When does the tail 1/r³ + 1/r⁴ outside a hard core first bind in four dimensions, ℓ = 0? Pointwise and averaged bounds

Take H = −∇² − g v(r) (ħ = 1, mass ½) in the continuum in four dimensions, with v(r) = 1/r³ + 1/r⁴ outside a hard core at r = 1, where the wavefunction vanishes. Bound states with ℓ = 0 appear at g = g₁, g₂, …. Write the radial function at zero energy as f/r², and bound g₁ by iterating from f₀ = 1 − 1/r². Compare the start 1 − 1/r⁴, and the case of ℓ = 1.

Bounds are rounded outwards (lower ones down, upper ones up), and Temple's parameter ρ is rounded down. Errors and gaps come from the printed numbers.

Let h = Gf be the bounded solution of −h″ + h′/r = v f with h(1) = 0. G has a positive kernel and eigenvalues 1/gⱼ, so g₁ lies between the extremes of f/Gf for any positive f (Collatz–Wielandt). Put fₙ₊₁ = Gfₙ.

v f₀ = 1/r³ + 1/r⁴ − 1/r⁵ − 1/r⁶
f₁ = 7/20 − 1/(3r) − 1/(8r²) + 1/(15r³) + 1/(24r⁴)
f₀/f₁ has its minimum 1/(7/20) = 20/7 ≈ 2.8571 at r = ∞, and has its maximum, from the slopes, 2/(13/60) = 120/13 ≈ 9.2308 at r = 1. Indeed f₀ − (20/7)f₁ = z(1 − z)(40 + 13z + 5z²)/42 ≥ 0, with z = 1/r.
v f₁ = 7/(20r³) + 1/(60r⁴) − 11/(24r⁵) − 7/(120r⁶) + 13/(120r⁷) + 1/(24r⁸)
f₂ = 18089/201600 − 7/(60r) − 1/(480r²) + 11/(360r³) + 7/(2880r⁴) − 13/(4200r⁵) − 1/(1152r⁶)
f₁/f₂ has its minimum (7/20)/(18089/201600) = 70560/18089 ≈ 3.9007 at r = ∞, and has its maximum, from the slopes, (13/60)/(809/20160) = 4368/809 ≈ 5.3993 at r = 1. Indeed f₁ − (70560/18089)f₂ = z(1 − z)(264280 + 10585z − 103423z² − 33558z³ − 7350z⁴)/2170680 ≥ 0, with z = 1/r.
v f₂ = 18089/(201600r³) − 5431/(201600r⁴) − 19/(160r⁵) + 41/(1440r⁶) + 19/(576r⁷) − 67/(100800r⁸) − 799/(201600r⁹) − 1/(1152r¹⁰)
f₃ = 4199627/203212800 − 18089/(604800r) + 5431/(1612800r²) + 19/(2400r³) − 41/(34560r⁴) − 19/(20160r⁵) + 67/(4838400r⁶) + 799/(12700800r⁷) + 1/(92160r⁸)
f₂/f₃ has its minimum (18089/201600)/(4199627/203212800) = 18233712/4199627 ≈ 4.3417 at r = ∞, and has its maximum, from the slopes, (809/20160)/(67/8100) = 36405/7504 ≈ 4.8514 at r = 1. Then f₄ is found in the same way, but not written out.

G is symmetric, so aᵢ₊ⱼ = ∫₁^∞ v fᵢ fⱼ dr/r depends only on i + j, and each aₖ/aₖ₊₁ is a Rayleigh quotient above g₁.
a₀ = 1/3 + 1/4 − 2/5 − 1/3 + 1/7 + 1/8 = 33/280 ≈ 0.1178571
a₁ = 7/60 + 1/240 − 97/600 − 1/80 + 17/210 + 1/80 − 13/1080 − 1/240 = 113/4725 ≈ 0.02391534, a₀/a₁ = 4455/904 ≈ 4.928097
a₂ = 672641/133056000 ≈ 0.005055323, a₁/a₂ = 3182080/672641 ≈ 4.730726
a₃ ≈ 0.0010828728, a₂/a₃ ≈ 4.668436
a₄ ≈ 0.00023299910, a₃/a₄ ≈ 4.647541

Temple's inequality needs a number ρ ≤ g₂. Here Tr G = ∫₁^∞ r v (1 − 1/r²) dr/2 = 11/24 ≈ 0.45833, so g₁ ≤ a₁/a₂ ≤ 4.731 gives g₂ ≥ 1/(11/24 − 1/4.731) ≥ 4.04, which is no use, being below g₁. Likewise Tr G² = 53/960 ≈ 0.055208 gives g₂ ≥ 9.74. With ρ = 9.74, g₁ ≥ (ρaₖ₊₁ − aₖ)/(ρaₖ₊₂ − aₖ₊₁) if the numerator is positive, and k = 0 gives about 0.115078/0.0253235. The row for fₙ gives the extremes of fₙ₋₁/fₙ, and then Temple's lower and Rayleigh's upper bound from the unrounded moments up to a₂ₙ, each pair with its relative gap.

iterate | least ratio | greatest | gap/g₁ | Temple | Rayleigh | gap/g₁
f₁ | 2.85 | 9.24 | 138% | 4.544 | 4.731 | 4.0%
f₂ | 3.90 | 5.40 | 32% | 4.6284 | 4.648 | 0.42%
f₃ | 4.34 | 4.86 | 11% | 4.63551 | 4.6379 | 0.052%
f₄ | 4.52 | 4.706 | 4.0% | 4.63631 | 4.63661 | 0.0065%

A validated node count gives 4.636429 < g₁ < 4.636430, and g₂ ≈ 13.06. Measured from the middle of that interval, the last step divided the least ratio's error by 2.5 and Rayleigh's by 8.1. Knowing g₂ ≥ 13 would raise Temple's bound at f₂ to 4.63591, and cut its error from 0.17% to 0.011%.

Starting instead from f₀ = 1 − 1/r⁴:
v f₀ = 1/r³ + 1/r⁴ − 1/r⁷ − 1/r⁸
f₁ = 229/560 − 1/(3r) − 1/(8r²) + 1/(35r⁵) + 1/(48r⁶)
f₀/f₁ has its minimum 1/(229/560) = 560/229 ≈ 2.4454 at r = ∞, and has its maximum, from the slopes, 4/(53/168) = 672/53 ≈ 12.679 at r = 1. Indeed f₀ − (560/229)f₁ = z(1 − z)(560 + 770z + 770z² + 83z³ + 35z⁴)/687 ≥ 0, with z = 1/r.
v f₁ = 229/(560r³) + 127/(1680r⁴) − 11/(24r⁵) − 1/(8r⁶) + 1/(35r⁸) + 83/(1680r⁹) + 1/(48r¹⁰)
f₂ = 189047/1693440 − 229/(1680r) − 127/(13440r²) + 11/(360r³) + 1/(192r⁴) − 1/(1680r⁶) − 83/(105840r⁷) − 1/(3840r⁸)
f₁/f₂ has its minimum (229/560)/(189047/1693440) = 692496/189047 ≈ 3.6631 at r = ∞, and has its maximum, from the slopes, (53/168)/(3257/60480) = 19080/3257 ≈ 5.8582 at r = 1. Indeed f₁ − (692496/189047)f₂ = z(1 − z)(52715264 + 24008768z − 11539360z² − 17598700z³ − 8524444z⁴ − 1215303z⁵ − 302967z⁶)/317598960 ≥ 0, with z = 1/r.
a₀ = 1/3 + 1/4 − 2/7 − 1/4 + 1/11 + 1/12 = 205/924 ≈ 0.2218615
a₁ = 459461/11007360 ≈ 0.04174125, a₀/a₁ = 26863200/5054071 ≈ 5.315161
a₂ ≈ 0.008614555, a₁/a₂ ≈ 4.845433
So a₁/a₂ gives g₁ ≤ 4.85, an error of 4.6% instead of 2.0%, and f₁/f₂ lies between 3.66 and 5.86, a gap of 47% instead of 32%.

For ℓ = 1, the radial function is f/r³, −h″ + 3h′/r = v f with h(1) = 0, and aᵢ₊ⱼ = ∫₁^∞ v fᵢ fⱼ dr/r³. From f₀ = 1 − 1/r²:
v f₀ = 1/r³ + 1/r⁴ − 1/r⁵ − 1/r⁶
f₁ = 229/1120 − 1/(5r) − 1/(12r²) + 1/(21r³) + 1/(32r⁴)
f₀/f₁ has its minimum 1/(229/1120) = 1120/229 ≈ 4.8908 at r = ∞, and has its maximum, from the slopes, 2/(83/840) = 1680/83 ≈ 20.241 at r = 1. Indeed f₀ − (1120/229)f₁ = z(1 − z)(672 + 265z + 105z²)/687 ≥ 0, with z = 1/r.
v f₁ = 229/(1120r³) + 1/(224r⁴) − 17/(60r⁵) − 1/(28r⁶) + 53/(672r⁷) + 1/(32r⁸)
f₂ = 17497/604800 − 229/(5600r) − 1/(2688r²) + 17/(1260r³) + 1/(896r⁴) − 53/(30240r⁵) − 1/(1920r⁶)
f₁/f₂ has its minimum (229/1120)/(17497/604800) = 123660/17497 ≈ 7.0675 at r = ∞, and has its maximum, from the slopes, (83/840)/(649/75600) = 7470/649 ≈ 11.510 at r = 1. Indeed f₁ − (123660/17497)f₂ = z(1 − z)(1046580 + 97663z − 463617z² − 188925z³ − 43281z⁴)/11757984 ≥ 0, with z = 1/r.
a₀ = 1/5 + 1/6 − 2/7 − 1/4 + 1/9 + 1/10 = 53/1260 ≈ 0.04206349
a₁ = 229/5600 + 1/1344 − 1639/23520 − 9/1792 + 1217/30240 + 3/448 − 53/7392 − 1/384 = 381523/93139200 ≈ 0.004096267, a₀/a₁ = 3917760/381523 ≈ 10.26874
a₂ ≈ 0.00041922443, a₁/a₂ ≈ 9.771059
a₃ ≈ 0.000043728753, a₂/a₃ ≈ 9.586929
a₄ ≈ 4.5966586×10⁻⁶, a₃/a₄ ≈ 9.513161
Tr G² = 1487/100800 ≈ 0.014752 and g₁ ≤ a₁/a₂ ≤ 9.772 allow ρ = 15.2. Temple's quotient at f₂ is about 0.000245453/0.0000261405, so the moments give 9.389 ≤ g₁ ≤ 9.514, while f₁/f₂ lies between 7.06 and 11.52. These gaps are 1.3% and 47% of the node count's g₁ ≈ 9.459.